A quantum dot of 18 unit cubes in four layers

Layer 1:
· · · ·
· · · ·
A B C ·
· · · ·

Layer 2:
· D E F
G H I ·
J K · ·
L · · ·

Layer 3:
· M · ·
· N O ·
P · · ·
Q · · ·

Layer 4:
· · · ·
· · R ·
· · · ·
· · · ·

Layers are stacked along z, with x to the right and y up the page. Bound the lowest eigenvalue λ of the continuum −∇² in the union of A to R, with ψ = 0 on its surface. Then bound the probabilities of some well-occupied cubes.

Bounds, including those on probabilities, are rounded outwards (lower ones down, upper ones up). Gaps and the probabilities' ranges come from the printed bounds.

Enlarging the dot lowers λ, so the enclosing 4×4×4 box gives λ ≥ π²(1/16 + 1/16 + 1/16) ≥ 1.850. The ball of the same volume 18, with a radius just under 1.6258, lies lower too (Faber–Krahn), so λ ≥ π²/1.6258² ≥ 3.733. Along a wall-to-wall chord of length ℓ, the kinetic energy is at least π²/ℓ² per unit probability. Summed over the axis-parallel chords through a point, 1/ℓ² is 1/9 + 1/9 + 1/4 = 17/36 in D, H, I and J; 1/9 + 1/4 + 1/4 = 11/18 in K; 1/4 + 1/4 + 1/4 = 3/4 in N; 1/9 + 1/9 + 1 = 11/9 in A and G; 1/9 + 1/4 + 1 = 49/36 in B, E, L, O and P; 1/4 + 1/4 + 1 = 3/2 in M and Q; and no less in C, F and R. So λ ≥ 17π²/36 ≥ 4.660.

A plane section, which costs at least its own lowest level (certified separately), can replace two of the chords. Each cube then pays for its section and for the chord normal to it.

normal | sections and their lower bounds | a cheapest cube | λ ≥
x | AGJLPQ 4.31; BDHKMN 4.66; EIOR 9.35; C, F 19.73 | A: 4.31 + π²/9 | 5.40
y | ABCJKP, GHINOR 4.48; DEFM 9.35; LQ 12.33 | G: 4.48 + π²/9 | 5.57
z | DEFGHIJKL 3.56; MNO 9.58; ABC 10.96; PQ 12.33; R 19.73 | I: 3.56 + π²/9 | 4.65

The inscribed 2×1×2 box ABJK gives λ ≤ 3π²/2 ≤ 14.81. A better trial state mixes the normalized ground states of four boxes, each extended by zero: u₁ on DEHI (2×2×1, level 14.81), u₂ on DHMN (1×2×2, level 14.81), u₃ on GHJK (2×2×1, level 14.81) and u₄ on HINO (2×1×2, level 14.81). Where they overlap, (∫uᵢuⱼ, ∫∇uᵢ·∇uⱼ) is (0.360, 2.67) for u₁u₂, u₁u₄ and u₂u₄; (0.101, 0.500) for u₁u₃; (0.114, 0.283) for u₂u₃ and u₃u₄. These are rounded to the safe side, and ψ = 9u₁ + 10u₂ + 8u₃ + 10u₄ has ∫ψ² ≥ 597.624 and ∫|∇ψ|² ≤ 6767.21, so λ ≤ 11.33.

Hersch's method gives each shared face its own number p, and adds p∫ψ² over that face to the energy on one side and −p∫ψ² on the other, which changes nothing in total. Each cube then separates into intervals with these Robin coefficients at their ends (∞ at walls), and λ is at least the lowest cube's level. The table gives each interval's two coefficients and its ground state, with rounded constants and coordinates measured within the cube, and adds up the exact levels, each rounded down.

cube | x ends: ground state | y | z | level ≥
A | (∞, −0.2): sin(1.43x) | (∞, ∞): sin(πy) | (∞, −2): sinh(1.92z) | 2.05 + 9.86 − 3.67 = 8.24
B | (0.2, 3.4): sin(1.34(1−x) + 0.38) | (∞, ∞): sin(πy) | (∞, −1.9): sinh(1.80z) | 1.80 + 9.86 − 3.24 = 8.42
C | (−3.4, ∞): sinh(3.39(1−x)) | (∞, ∞): sin(πy) | (∞, ∞): sin(πz) | −11.51 + 9.86 + 9.86 = 8.21
D | (∞, 1.1): sin(2.06x) | (−1, ∞): (1−y) | (∞, 0.9): sin(1.99z) | 4.24 + 3.97 = 8.21
E | (−1.1, 3.4): sinh(0.913(1−x) + 0.28) | (−1.2, ∞): sinh(0.790(1−y)) | (∞, ∞): sin(πz) | −0.84 − 0.63 + 9.86 = 8.39
F | (−3.4, ∞): sinh(3.39(1−x)) | (∞, ∞): sin(πy) | (∞, ∞): sin(πz) | −11.51 + 9.86 + 9.86 = 8.21
G | (∞, −1.6): sinh(1.43x) | (−0.8, ∞): sin(0.759(1−y)) | (∞, ∞): sin(πz) | −2.04 + 0.57 + 9.86 = 8.39
H | (1.6, 1.1): cos(1.47x − 0.83) | (0.7, 1): cos(1.21y − 0.52) | (∞, 1.3): sin(2.12z) | 2.16 + 1.47 + 4.49 = 8.12
I | (−1.1, ∞): sinh(0.553(1−x)) | (∞, 1.2): sin(2.09y) | (∞, 1): sin(2.03z) | −0.31 + 4.37 + 4.11 = 8.17
J | (∞, 0.1): sin(1.63x) | (2.5, 0.8): sin(1.51y + 0.54) | (2, 2.5): cos(1.79z − 0.84) | 2.66 + 2.28 + 3.20 = 8.14
K | (−0.1, ∞): sin(1.50(1−x)) | (∞, −0.7): sin(0.921y) | (1.9, ∞): sin(2.27(1−z)) | 2.26 + 0.84 + 5.14 = 8.24
L | (∞, ∞): sin(πx) | (∞, −2.5): sinh(2.46y) | (∞, 1.2): sin(2.09z) | 9.86 − 6.08 + 4.37 = 8.15
M | (∞, ∞): sin(πx) | (−1.5, ∞): sinh(1.29(1−y)) | (−0.9, ∞): sin(0.542(1−z)) | 9.86 − 1.66 + 0.29 = 8.49
N | (∞, 1.3): sin(2.12x) | (∞, 1.5): sin(2.17y) | (−1.3, ∞): sinh(0.978(1−z)) | 4.49 + 4.72 − 0.96 = 8.25
O | (−1.3, ∞): sinh(0.978(1−x)) | (∞, ∞): sin(πy) | (−1, 3.4): sinh(0.751(1−z) + 0.22) | −0.96 + 9.86 − 0.57 = 8.33
P | (∞, ∞): sin(πx) | (1.3, ∞): sin(2.12(1−y)) | (−2.5, ∞): sinh(2.46(1−z)) | 9.86 + 4.49 − 6.08 = 8.27
Q | (∞, ∞): sin(πx) | (∞, −1.3): sinh(0.978y) | (−1.2, ∞): sinh(0.790(1−z)) | 9.86 − 0.96 − 0.63 = 8.27
R | (∞, ∞): sin(πx) | (∞, ∞): sin(πy) | (−3.4, ∞): sinh(3.39(1−z)) | 9.86 + 9.86 − 11.51 = 8.21

Hence λ ≥ 8.12, set by H, which beats the planes' 5.57. Subdividing tightens this. Each row below uses the optimal p on its grid for the lower bound, and Rayleigh–Ritz with piecewise triquadratic functions for the upper one. Graded parts grow as 1:3:5 from both ends.

parts per side | numbers p | functions | lower | upper | gap/upper | time
1 | 23 | 47 | 8.22 | 10.03 | 18% | 9 ms
2 equal | 308 | 711 | 8.77 | 9.77 | 10% | 40 ms
4 equal | 2960 | 7343 | 9.18 | 9.67 | 5.1% | 0.5 s
4 graded | 2960 | 7343 | 9.30 | 9.64 | 3.5% | 0.5 s
6 graded | 10548 | 26807 | 9.44 | 9.62 | 1.9% | 5.0 s

Add a potential ±v where the ground state has probability P. As a trial state it gives λ(±v) ≤ λ ± vP, so with λ ≤ 9.62, Hersch's lower bounds on λ(+v) and λ(−v) confine P.

place | v | λ(+v) ≥ | λ(−v) ≥ | proved range of P | best trial state
H | 5 | 10.50 | 7.05 | 17.6% to 51.4% | 36.2%
N | 5 | 9.72 | 8.32 | 2.0% to 26.0% | 12.8%
I | 5 | 9.65 | 8.43 | 0.6% to 23.8% | 11.1%